Pairing of 18 active protons in the orbits above ¹³²Sn: quasi-spin bounds

Above a frozen core, the model keeps four levels (g7/2, d5/2, d3/2, h11/2) at ε = 0, 1, 2.4, 2.8 MeV, with room for Ω = 4, 3, 2, 6 time-reversed pairs. All 18 protons are paired (seniority 0). With p_j pairs in level j, and S₊ = Σ S_j₊ creating a pair in any state,
H = 2 p₂ + 4.8 p₃ + 5.6 p₄ − G S₊S₋, G = 1 MeV.
Bound the lowest energy E in this sector.

Bounds are rounded outwards (lower ones down, upper ones up), and the terms that go into them to the safe side. Gaps come from the printed numbers, unless stated otherwise.

The levels are quasi-spins 2, 3/2, 1, 3, with S_j₊S_j₋ = p_j(Ω_j − p_j + 1). The Fermi sea p = (4, 3, 2, 0) gives E ≤ 15.6 − 1·(4·1 + 3·1 + 2·1) = 6.6. The total quasi-spin is ≤ 15/2, so its Casimir gives S₊S₋ ≤ 9·7 = 63 and E ≥ 15.6 − 1·63 = −47.4. The state φ that attains 63 fills each level to 3/5, and has energy (3/5)·49.2 − 63 ≤ −33.4.

Cauchy–Schwarz. Here the hole ordering S₊S₋ = S₋S₊ + 3 does better. With weights w = 0.23, 0.2, 0.16, 0.41 of sum 1, S₋S₊ ≤ Σ S_j₋S_j₊/w_j, so H ≥ Σ f_j(p_j) − 3 with convex f_j:
f₁ = −(1/0.23)(p + 1)(4 − p), increments −8.7, 0, 8.7, 17.4
f₂ = 2 p − (1/0.2)(p + 1)(3 − p), increments −3.0, 7.0, 17.0
f₃ = 4.8 p − (1/0.16)(p + 1)(2 − p), increments 4.8, 17.3
f₄ = 5.6 p − (1/0.41)(p + 1)(6 − p), increments −4.2, 0.7, 5.6, 10.5, 15.4, 20.2
The 9 smallest increments end at 8.7 (next: 10.5) and give p = (3, 2, 1, 3), so E ≥ −17.4 − 11 − 7.7 − 12.47 − 3 ≥ −51.6.

Schur complement. The state φ draws 9 of 15 places without replacement, so its energy variance is (9·6/14)·[246.24/15 − (49.2/15)²] ≤ 21.83. Orthogonal to φ the quasi-spin is ≤ 13/2, so S₊S₋ ≤ 8·6 and H ≥ 15.6 − 1·48 = −32.4. The lower root of (−33.48 − E)(−32.4 − E) = 21.83 gives E ≥ −37.65.

Barta. No off-diagonal element of H is positive, so E is at least the least local energy Hψ/ψ of any ψ > 0. With the amplitude Π x_j^p_j on each placement of the 9 pairs, Hψ/ψ = Σ 2ε_j p_j − G[9 + (Σ p_j/x_j)(Σ (Ω_j − p_j) x_j)]. For x = 1, 0.893, 0.743, 0.699, the five lowest of the 50 fillings p and the highest are
(4, 3, 0, 2): 17.2 − 1·(9 + 10.221·4.282) ≥ −35.57
(4, 3, 1, 1): 16.4 − 1·(9 + 10.136·4.238) ≥ −35.56
(4, 3, 2, 0): 15.6 − 1·(9 + 10.052·4.194) ≥ −35.56
(0, 1, 2, 6): 45.2 − 1·(9 + 12.3954·5.786) ≥ −35.52
(1, 0, 2, 6): 43.2 − 1·(9 + 12.276·5.679) ≥ −35.52
(1, 3, 2, 3): 32.4 − 1·(9 + 11.3431·5.097) ≥ −34.42
So E ≥ −35.57.

Two-level pieces. Write H as a sum of three pieces, each with one step of the spectrum and a share of G, so that E is at least the sum of their minima. With q pairs above level k, a piece is tridiagonal in q, for two quasi-spins that Perron–Frobenius makes maximal.
k | piece | quasi-spins | q | lowest ≥
1 | 2 q − 0.32 S₊S₋ | 2, 11/2 | 5 to 9 | −7.554
2 | 2.8 q − 0.53 S₊S₋ | 7/2, 4 | 2 to 8 | −20.891
3 | 0.8 q − 0.15 S₊S₋ | 9/2, 3 | 0 to 6 | −6.838
Piece 1 has diagonal (−2.48, −1.44, 0.88, 4.48, 9.36) and off-diagonal −0.32·(12, √210, √192, √108). Shifted by 7.554, its pivots are 5.07, 3.21, 1.73, 0.673, 0.48 > 0.
Piece 2 has diagonal (−5.53, −7.5, −7.35, −5.08, −0.69, 5.82, 14.45) and off-diagonal −0.53·(√126, √240, √300, √288, √210, √96). Shifted by 20.891, its pivots are 15.4, 11.1, 7.46, 4.52, 2.28, 0.884, 4.8 > 0.
Piece 3 has diagonal (−1.35, −2.5, −3.05, −3, −2.35, −1.1, 0.75) and off-diagonal −0.15·(√54, √160, √252, √288, √250, 12). Shifted by 6.838, its pivots are 5.49, 4.12, 2.91, 1.89, 1.06, 0.446, 0.32 > 0.
Summing all three, E ≥ −35.283.

The projected BCS state (S₁₊ + 0.88 S₂₊ + 0.73 S₃₊ + 0.69 S₄₊)⁹|0⟩/9! has a squared norm of about 124, the t⁹ coefficient of (1 + t)⁴ (1 + 0.7744 t)³ (1 + 0.5329 t)² (1 + 0.4761 t)⁶. It has ⟨p⟩ ≈ 2.83, 1.94, 1.10, 3.13 and, from unrounded values, Σ 2ε_j⟨p_j⟩ ≤ 26.6928 and ⟨S₊S₋⟩ ≥ 61.6049, so E ≤ 26.6928 − 1·61.6049 ≤ −34.912. Barta's least and greatest local energies Hψ/ψ for a converged ψ > 0 (50 components, 10 ms) give −34.913 ≤ E ≤ −34.912, with ⟨p⟩ ≈ 2.83, 1.94, 1.10, 3.13. That upper bound is a gain of 41.512 MeV on the sea, which this projected state matches to these digits.

The column G = 1 gives the gap from each lower bound above to −34.912, as a share of that gain. The other two use their own gains, and retuned, unrounded bounds.
method | G = 0.25 | G = 1 | G = 4 | time
Casimir | 182% | 30% | 6.7% | <1 ms
Cauchy–Schwarz | 55% | 40% | 32% | 50 ms
Schur | 142% | 6.6% | 0.052% | <1 ms
Barta | 22% | 1.6% | 0.088% | 30 ms
two-level pieces | 20% | 0.89% | 0.047% | 30 ms